Barta bounds for the odd (1,0) level of charges 2 and 1 in a plane at R = 4

An electron in ℝ² has H = −½Δ − 2/r_A − 1/r_B in atomic units, with A and B fixed 4 apart. With ξ = (r_A+r_B)/4 and η = (r_B−r_A)/4, the odd (1,0) state is y f(ξ)g(η), y being the coordinate across the axis, where f has one node and g has no node. We enclose its energy E without any integral.

Bounds are rounded outwards (lower ones down, upper ones up). Gaps come from the printed bounds.

For E = −(1/8)p², 2r_Ar_B(H−E) acts on fg as the sum of
X = −(ξ²−1)∂² − 3ξ∂ + p²(ξ²−1) − 12ξ and Y = −(1−η²)∂² + 3η∂ + p²(1−η²) − 4η.
X's second eigenvalue α and Y's lowest β grow with p and cancel at this level, so α + β ≥ 0 at some p proves E ≥ −(1/8)p². Barta's inequality, applied between the nodes, keeps them within the ranges of Xf/f and Yg/g for trial functions with the right numbers of nodes. These ratios have poles unless Xf and Yg vanish at the nodes.

From below, take p = 1.985, t = (ξ−1)/(ξ+1) in [0,1), and f = (ξ+1)^(1.523) e^(−1.985ξ)h(t). Then Xf/f has the term (3.97×3.023 − 12)ξ ≥ 0.00131, and the rest is −8.3308 − 3.0810t − [t(1−t)²h″ + (1.5 − 6.894t − 2.546t²)h′]/h. Put h = (t−0.2041)exp(∫v dt) with v = ℓ + (t−0.2041)(−0.002), where ℓ ≈ 0.0508 has the least degree that makes Xf vanish at 0.2041. That makes the rest
−1.0582 + 0.0064t + 0.0084t² − 0.0021t³ + 0.0002t⁴ − (4×10⁻⁶)t⁵,
which runs from −1.0582 at t = 0 to −1.0454 at 1. Adding the ξ term's 0.00131, α ≥ −1.057.
Put g = exp(∫v dη) with v = 1.38 + 0.408η. Then Yg/g = 3.9402 − 4η − 3.9402η² − (1−η²)(2.3124 + 1.1261η + 0.1665η²) + 3η(1.38 + 0.408η)
= 1.6278 − 0.9861η − 0.5703η² + 1.1261η³ + 0.1665η⁴,
whose turning and end values are 1.0840 at η = −1, 1.8633 at −0.41, 1.0832 at 0.68 and 1.3640 at 1. So β ≥ 1.083, α + β ≥ 0.026, and E ≥ −(1/8)(1.985)² ≥ −0.4926. Here and below, coefficients are shown rounded, but each step and value uses the exact ones.

From above, take p = 1.97, and f = (ξ+1)^(1.545) e^(−1.97ξ)h(t). Then Xf/f has the term (3.94×3.045 − 12)ξ ≤ −0.0027, and the rest is −8.4048 − 3.1595t − [t(1−t)²h″ + (1.5 − 6.79t − 2.59t²)h′]/h. Put h = (t−0.2067)exp(∫v dt) with v = ℓ + (t−0.2067)(−0.003), where ℓ ≈ 0.0544 has the least degree that makes Xf vanish at 0.2067. That makes the rest
−1.2304 + 0.0096t + 0.0017t² − 0.0025t³ + 0.0003t⁴ − (9×10⁻⁶)t⁵,
which runs from −1.2304 at t = 0 to −1.2213 at 1. Adding the ξ term's −0.0027, α ≤ −1.223.
Put g = exp(∫v dη) with v = 1.617 + 0.124η. Then Yg/g = 3.8809 − 4η − 3.8809η² − (1−η²)(2.7387 + 0.4010η + 0.0154η²) + 3η(1.617 + 0.124η)
= 1.1422 + 0.4500η − 0.7856η² + 0.4010η³ + 0.0154η⁴,
whose turning and end values are −0.4790 at η = −1, 1.2229 at 0.43, 1.2110 at 0.81 and 1.2230 at 1. So β ≤ 1.223, α + β ≤ 0, and E ≤ −(1/8)(1.97)² ≤ −0.4851.

At p = 1.985, α's floor −1.057 becomes −3.65 with the node 0.2041 at 0.1941, −1.85 with the node 0.2041 at 0.2141 and −1.057 without the coefficient −0.002. At p = 1.985, β's floor 1.083 becomes −2.78 without the coefficient 1.38 and −0.14 without the coefficient 0.408. Without (ξ+1)^(1.523), Xf/f would fall like −6.045ξ and give no bound.

Tuning p, the nodes and the polynomials in the two exponents, of the listed degrees in t and η, gives these bounds on E. It starts from a fit to the finite-difference results below. The slack is how far the floors lie under α and β at the true p.
degrees | lower | upper | gap/(−E) | slack under α, β | time
1, 0 | −0.749 | −0.371 | 78% | 0.001, 5 | 0.1 s
1, 1 | −0.539 | −0.483 | 12% | 0.001, 1 | 0.1 s
2, 2 | −0.4915 | −0.4854 | 1.3% | 4×10⁻⁵, 0.1 | 0.2 s
2, 3 | −0.4873 | −0.4861 | 0.25% | 4×10⁻⁵, 0.02 | 0.2 s
3, 4 | −0.48648 | −0.48633 | 0.031% | <10⁻⁶, 0.002 | 0.2 s
4, 6 | −0.4863931 | −0.4863866 | 0.0013% | <10⁻⁶, 7×10⁻⁵ | 0.2 s
5, 8 | −0.48639101 | −0.48639055 | 9.5×10⁻⁵% | <10⁻⁶, 6×10⁻⁶ | 0.3 s

Finite differences, uncertified, give E ≈ −0.486391 and α = −β ≈ −1.202, with f vanishing at t ≈ 0.206. At degree 2, the best Yg/g touches its floor at −1.00 (weight 0.09) and 0.69 (weight 0.91), the weights being the Lagrange multipliers of the search for the highest floor. As a distribution these have ⟨η⟩ = 0.54 and ⟨η²⟩ = 0.52, against the true 0.59 and 0.46.